Sharing out the kinetic energy in HeH₂³⁺ as a triangle

Nuclei 1–3, of charges 1, 1, 2, are fixed in order around an equilateral triangle of side 2.5 about the origin of the xy plane, with 1 on the x axis. An electron in ℝ³, at distances r₁, r₂, r₃ from them, has H = −½Δ − 1/r₁ − 1/r₂ − 2/r₃ in atomic units. How well do fragments of fewer than 3 nuclei bound its ground energy E from below?

Bounds are rounded outwards (lower ones down, upper ones up). Gaps, and the percentages of them closed, come from the printed bounds.

The point group C₂v makes the sites within {1,2} equivalent. The distances are
site | to 1 | to 2 | to 3
1 | 0 | 2.5 | 2.5
3 | 2.5 | 2.5 | 0

If H is an average of Hamiltonians with charges on fewer sites, E is at least the average of their ground energies, since H's ground state is a trial state for each of these fragments. If each fragment's weight is shared among its images under C₂v, it's enough to match the total charges 2 on {1,2} and 2 on {3}. Single atoms do best with charge 4 each and the weights 1/2 and 1/2, which gives E ≥ −8. For more sites, a search with linear programs picks weights, and charges in steps of 0.25. Pairs are certified in spheroidal coordinates.

With all pairs:
−½Δ − 2/r₁ − 2/r₃ (sites 2.5 apart) ≥ −2.898, weight 1
Its images average to H, so E ≥ −2.898.

All 3 nuclei together, with 16 Sturmian shells each, give −2.821 ≤ E ≤ −2.804 in 2.1 s. Gaps are measured from −2.804.
fragments | site sets tried | lower | gap/(−E) | previous gap closed | time
atoms | 2 | −8 | 185% | – | –
all pairs | 2 | −2.898 | 3.4% | 98% | 50 ms

Searching again without one pair and its equivalents takes −2.898 to −4.912 for {1,3}. The pair bound lets each fragment choose its own state, with these uncertified moments:
state | ⟨−½Δ⟩ | ⟨1/r⟩ at 1,2 | ⟨1/r⟩ at 3
{1,3}, charges 2, 2 | 1.77 | 1.17 | 1.17
all 3 | 2.0 | 0.416 | 1.97

The nuclei repel by at least 1.999, so the −2.898 from all pairs, unlike the atoms' bound, puts this geometry above −2, the energy of He⁺ and 2 distant bare nuclei.